Density-matrix bounds for H₂CNF as it twists about C–N, (6e, 6o)

The model geometry is planar Cs, with these bond lengths in Å: C–N 1.27; N–F 1.38; C–H1 1.09; C–H2 1.09. Angles: F–N–C 110°, H1–C–N 116°, H2–C–N 123°. Dihedral: H1–C–N–F 180°. From there the two halves turn rigidly about C–N, until the dihedral H1–C–N–F is θ = 180°, 160°, 140°, 125°, 110°, 100° and 90°. At each point H is the Coulomb Hamiltonian of 6 electrons in the 6 natural orbitals of a singlet CASSCF/def2-SVP solution, with 9 inner orbitals kept full. This finite model is defined by its integrals in double precision, and its lower bounds say nothing about the continuum.

Orbitals at 180° (main atomic weights):
1: σ(C–N, C–H1); C 2s 26%, H1 1s 26%, N 2p 25%
2: σ(C–N, C–H1); C 2p 47%, N 2p 29%
3: π(C–N); N 2p 54%, C 2p 45%
4: π*(C–N); C 2p 54%, N 2p 43%
5: σ*(C–N); C 2s 34%, N 2p 19%, C 2p 18%
6: σ*(C–H1); H1 1s 46%, C 2p 38%

E(θ) is H's lowest singlet eigenvalue, in millihartree (mEh) from −192.661 hartree. The correlation energy will mean its depth below the restricted Hartree–Fock solution of H that is reached from Φ, the closed-shell determinant of these orbitals with most weight in that state. How do the lower bounds hold up along this path, and do MP2 or coupled cluster fall below them?

Energy bounds are rounded outwards (lower ones down, upper ones up), and MP2, CCSD and CCSD(T) energies towards E. The bounds' gaps, and the percentages that follow, come from the printed numbers.

⟨H⟩ is linear in the one- and two-electron density matrices (the moments), so its minimum under conditions that every state obeys is a lower bound, here certified in interval arithmetic. The minimizing moments are called the optimum. With annihilators a, occupations n = a†a and their total N, ⟨B†B⟩ ≥ 0 for any linear combination B of monomials aa (D), a†a† (Q) or a†a (G). For aaa (T1) or a†aa (T2), the three-electron terms cancel in ⟨B†B + BB†⟩ ≥ 0. The moments are spin-invariant, and obey the sum rules ⟨X(N − 6)⟩ = ⟨XS_z⟩ = 0 for X = 1 or a†a.

Full CI gives the trial state Ψ, which is numerically exact, so the gaps below are the lower bounds' own slack.
θ | natural occupations | weight of Φ | correlation energy | E ≤
180° | 1.98 1.98 1.92 0.08 0.02 0.02 | 0.94 | 89.0 | −88.953
160° | 1.98 1.98 1.92 0.08 0.02 0.02 | 0.94 | 89.7 | −80.558
140° | 1.98 1.98 1.91 0.10 0.02 0.02 | 0.93 | 92.0 | −55.778
125° | 1.98 1.98 1.88 0.12 0.02 0.02 | 0.92 | 95.1 | −27.308
110° | 1.98 1.98 1.84 0.17 0.02 0.02 | 0.90 | 100 | 7.980
100° | 1.98 1.98 1.74 0.26 0.02 0.02 | 0.85 | 107 | 33.348
90° | 1.99 1.98 1.07 0.93 0.02 0.01 | 0.52 | 145 | 51.684

Lower bounds, with each gap as a share of the correlation energy:
θ | DQ | DQG | DQG+T1 | DQG+T1+T2
180° | −308 (246%) | −94.32 (6.0%) | −90.125 (1.3%) | −89.123 (0.19%)
160° | −298 (242%) | −86.03 (6.1%) | −81.738 (1.3%) | −80.728 (0.19%)
140° | −269 (232%) | −61.59 (6.3%) | −56.981 (1.3%) | −55.943 (0.18%)
125° | −235 (218%) | −33.59 (6.6%) | −28.543 (1.3%) | −27.465 (0.17%)
110° | −190.2 (198%) | 0.94 (7.0%) | 6.673 (1.3%) | 7.835 (0.15%)
100° | −154.6 (176%) | 25.59 (7.3%) | 31.937 (1.3%) | 33.216 (0.12%)
90° | −114.8 (115%) | 43.44 (5.7%) | 50.403 (0.88%) | 51.614 (0.048%)
mean seconds | 0.08 | 0.1 | 0.3 | 1.7

Next is the DQG optimum, uncertified. An eigenvalue is the least value of a condition's mean square over B with coefficients of norm 1 (– if above −10⁻⁵).
θ | DQG gap | largest difference from Ψ's occupations | T1 eigenvalue | T2 eigenvalue | gap closed by T1
180° | 5.367 | 0.0079 | −0.0037 | −0.0055 | 78%
160° | 5.472 | 0.0083 | −0.0038 | −0.0056 | 78%
140° | 5.812 | 0.0095 | −0.0039 | −0.0058 | 79%
125° | 6.282 | 0.011 | −0.0042 | −0.0065 | 80%
110° | 7.04 | 0.013 | −0.0045 | −0.0071 | 81%
100° | 7.758 | 0.014 | −0.0044 | −0.0070 | 82%
90° | 8.244 | 0.0039 | −0.0061 | −0.0096 | 84%

At 180°, Ψ has the leading weights |222000⟩ 0.942, |220200⟩ 0.033, |211110⟩ 0.0049 (digits are occupations of that point's natural orbitals, in order). The DQG optimum violates T2, for example on orbitals 1, 2 [σ(C–N, C–H1)], 4 [π*(C–N)], 5 [σ*(C–N)] and 6 [σ*(C–H1)]. Take B₁ = a†₄↓a₆↑a₁↑ and B₂ = a†₄↓a₅↑a₂↑ (braces are anticommutators).
rounded mean of | Ψ | DQG
{B₁†, B₁} = n₁↑(1−n₄↓)n₆↑ + (1−n₁↑)n₄↓(1−n₆↑) = n₄↓ − n₁↑n₄↓ + n₁↑n₆↑ − n₄↓n₆↑ | 0.0061 | 0.0071
{B₂†, B₂} = n₂↑(1−n₄↓)n₅↑ + (1−n₂↑)n₄↓(1−n₅↑) | 0.0043 | 0.0019
{B₁†, B₂} = [(1−n₄↓) + n₄↓]a†₁↑a†₆↑a₅↑a₂↑ = a†₁↑a†₆↑a₅↑a₂↑ | −0.0045 | −0.0049
In the last column the cross term's size exceeds the Cauchy–Schwarz limit √(0.0071×0.0019) = 0.0037. For B = B₁ + 2B₂, ⟨B†B + BB†⟩ = 0.0071 + 4×0.0019 − 4×0.0049 = −0.0049, against 0.0053 in Ψ. Alone, this 2×2 block gives E ≥ −94.25, closing 1.3% of the gap.

That optimum also violates T1, for example on orbitals 1 [σ(C–N, C–H1)], 3 [π(C–N)] and 4 [π*(C–N)]. Take B₁ = a₃↑a₁↓a₁↑ and B₂ = a₄↓a₄↑a₃↑.
rounded mean of | Ψ | DQG
{B₁†, B₁} = n₁↑n₁↓n₃↑ + (1−n₁↑)(1−n₁↓)(1−n₃↑) = 1 − n₁↑ − n₁↓ − n₃↑ + n₁↑n₁↓ + n₁↑n₃↑ + n₁↓n₃↑ | 0.9498 | 0.9496
{B₂†, B₂} = n₃↑n₄↑n₄↓ + (1−n₃↑)(1−n₄↑)(1−n₄↓) | 0.0005 | −0.0002
{B₁†, B₂} = [n₃↑ + (1−n₃↑)]a†₁↑a†₁↓a₄↓a₄↑ = a†₁↑a†₁↓a₄↓a₄↑ | −0.0141 | −0.0276
The last column's −0.0002 for B₂ is already impossible, and the cross term makes it worse. For B = B₁ + 21B₂, ⟨B†B + BB†⟩ = 0.9496 − 441×0.0002 − 42×0.0276 = −0.2978, against 0.5781 in Ψ. Alone, this 2×2 block gives E ≥ −94.27, closing 0.9% of the gap.

At 90°, where the DQG gap is largest in mEh, Ψ has the leading weights |222000⟩ 0.525, |220200⟩ 0.452, |211110⟩ 0.0055. The DQG optimum violates T1, for example on orbitals 2 [σ(C–H1)], 3, 4 [nonbonding] and 5 [σ*(C–H1)]. Take B₁ = a₃↑a₂↓a₂↑, B₂ = a₅↓a₅↑a₃↑ and B₃ = a₅↑a₄↓a₂↑.
rounded mean of | Ψ | DQG
{B₁†, B₁} = n₂↑n₂↓n₃↑ + (1−n₂↑)(1−n₂↓)(1−n₃↑) = 1 − n₂↑ − n₂↓ − n₃↑ + n₂↑n₂↓ + n₂↑n₃↑ + n₂↓n₃↑ | 0.5323 | 0.5365
{B₂†, B₂} = n₃↑n₅↑n₅↓ + (1−n₃↑)(1−n₅↑)(1−n₅↓) | 0.4591 | 0.4599
{B₃†, B₃} = n₂↑n₄↓n₅↑ + (1−n₂↑)(1−n₄↓)(1−n₅↑) | 0.0050 | 0.0024
{B₁†, B₂} = [n₃↑ + (1−n₃↑)]a†₂↑a†₂↓a₅↓a₅↑ = a†₂↑a†₂↓a₅↓a₅↑ | −0.0785 | −0.0873
{B₁†, B₃} = [n₂↑ + (1−n₂↑)]a†₂↓a†₃↑a₅↑a₄↓ = a†₂↓a†₃↑a₅↑a₄↓ | 0.0337 | 0.0368
{B₂†, B₃} = −[n₅↑ + (1−n₅↑)]a†₃↑a†₅↓a₄↓a₂↑ = −a†₃↑a†₅↓a₄↓a₂↑ | −0.0316 | −0.0348
For B = B₁ − B₂ − 12B₃, the last column gives ⟨B†B + BB†⟩ = 0.5365 + 0.4599 + 144×0.0024 + 2×0.0873 − 24×0.0368 − 24×0.0348 = −0.2018, against 0.3012 in Ψ. Alone, this 3×3 block gives E ≥ 43.60, closing 1.9% of the gap.

That optimum also violates T2, for example on orbitals 2 [σ(C–H1)], 3, 4 [nonbonding] and 5 [σ*(C–H1)]. Take B₁ = a†₃↓a₄↑a₂↑ and B₂ = a†₂↓a₅↑a₂↑.
rounded mean of | Ψ | DQG
{B₁†, B₁} = n₂↑(1−n₃↓)n₄↑ + (1−n₂↑)n₃↓(1−n₄↑) = n₃↓ − n₂↑n₃↓ + n₂↑n₄↑ − n₃↓n₄↑ | 0.4596 | 0.4610
{B₂†, B₂} = n₂↑(1−n₂↓)n₅↑ + (1−n₂↑)n₂↓(1−n₅↑) | 0.0045 | 0.0013
{B₁†, B₂} = −[n₂↑ + (1−n₂↑)]a†₂↓a†₄↑a₅↑a₃↓ = −a†₂↓a†₄↑a₅↑a₃↓ | −0.0316 | −0.0348
In the last column the cross term's size exceeds the Cauchy–Schwarz limit √(0.4610×0.0013) = 0.0245. For B = B₁ + 10B₂, ⟨B†B + BB†⟩ = 0.4610 + 100×0.0013 − 20×0.0348 = −0.1050, against 0.2776 in Ψ. Alone, this 2×2 block gives E ≥ 43.54, closing 1.2% of the gap.

MP2, CCSD (iterated from the CISD amplitudes) and CCSD(T) are floating-point values for the same H, on the restricted Hartree–Fock solution that Φ relaxes to. A value below a lower bound is marked with the first rung that shows it. Unmarked values lie above E.
θ | HOMO–LUMO gap (hartree) | MP2 | CCSD | CCSD(T)
180° | 0.72 | −69.1 | −88.55 | −88.66
160° | 0.71 | −60.2 | −80.14 | −80.26
140° | 0.67 | −33.7 | −55.33 | −55.46
125° | 0.62 | −2.6 | −26.80 | −26.98
110° | 0.54 | 38.2 | 8.62 | 8.32
100° | 0.47 | 72.1 | 34.18 | 33.62
90° | 0.35 | 134.9 | 52.30 | 47.5 < DQG+T1
CCSD(T) is below this H's exact energy at 90°, by at least 51.614 − 47.5 = 4.114 mEh (2.8% of the correlation energy).

One point's lower bound and another's upper bound enclose E(90°) − E(180°), which the trial energies put at 140.637.
conditions | at least | at most | width over that
DQG | 43.44 − (−88.953) = 132.393 | 51.684 − (−94.32) = 146.004 | 9.7%
DQG+T1 | 50.403 − (−88.953) = 139.356 | 51.684 − (−90.125) = 141.809 | 1.7%
DQG+T1+T2 | 51.614 − (−88.953) = 140.567 | 51.684 − (−89.123) = 140.807 | 0.17%
DQG proves that 180° is the lowest of these points in this orbital space, whereas DQ cannot rule out 160°, 140°, 125°, 110°, 100° or 90°.